A Delsarte–Yudin test of 22 mutually unbiased bases in dimension 23 as a ground state of 1/r² on ℂP²²

N = 506 pure states of a system with 23 levels act as classical particles. Unit vectors x and y have the distance r = √(1 − |⟨x,y⟩|²). The energy E sums 1/r² over all 127765 pairs, and E₀ is its minimum. The candidate is 22 of the 24 mutually unbiased bases that are known to exist here.

Bounds are rounded outwards (lower ones down, upper ones up). Unlike other decimals, differences from a bound (also as percentages) use its printed value.

A vector is orthogonal to the 22 others of its basis, and has squared overlap 1/23 with the 483 in other bases.

With t = |⟨x,y⟩|², a pair has f(t) = 1/(1 − t). The zonal polynomials of ℂP²² are P₁ = (23t − 1)/22, P₂ = (300t² − 48t + 1)/253, P₃ = (2925t³ − 975t² + 75t − 1)/2024, … Decimals are calculated from unrounded values, and then rounded.
t | partners n | f | P₁ | P₂ | P₃
0 | 22 | 1 | −1/22 | 1/253 | −1/2024
1/23 | 483 | 23/22 | 0 | −25/12167 | 91/279841
So E/N = ½ Σ n f = 11593/44. The candidate's structure factors S_k = 1 + Σ n P_k are S₁ = 0, S₂ = 50/529, S₃ = 55783/48668, so it's a 1-design. Any configuration's S_k are sums of squares, and for h = Σ c_k P_k,
2E/N = 506c₀ − h(1) + Σ n (f − h) + Σ_(k≥1) c_k S_k.
A bound needs h ≤ f and c₁, c₂, … ≥ 0.

Interpolating f at its own 0, 1/23, 1/23 gives Newton coefficients 1, 23/22, 529/484, and h = 553/528 + (617/550) P₁ + (12167/13200) P₂. It proves E₀/N ≥ 263.4337, and misses the candidate by (c₂S₂)/2 ≈ 0.0436.

With S₁ = 0 the 505 partners have the mean t = 21/505, so Jensen's inequality suggests a tangent nearby. At t = 1/24, f = 24/23 and f′ = 576/529, so the tangent is h = 12720/12167 + (12672/12167) P₁. The slack f − h = (576/529)(t − 1/24)²/(1 − t) is nonnegative on [0, 1). Hence E₀/N ≥ (506c₀ − h(1))/2 = (506 × 12720/12167 − 48/23)/2, and
263.4555 ≤ E₀/N ≤ 263.4773.

These bounds differ by 0.0218, which is 2.1% of the 1.05 saved over random positions. Of the slack, 95.8% comes from t = 0 and 4.2% from t = 1/23.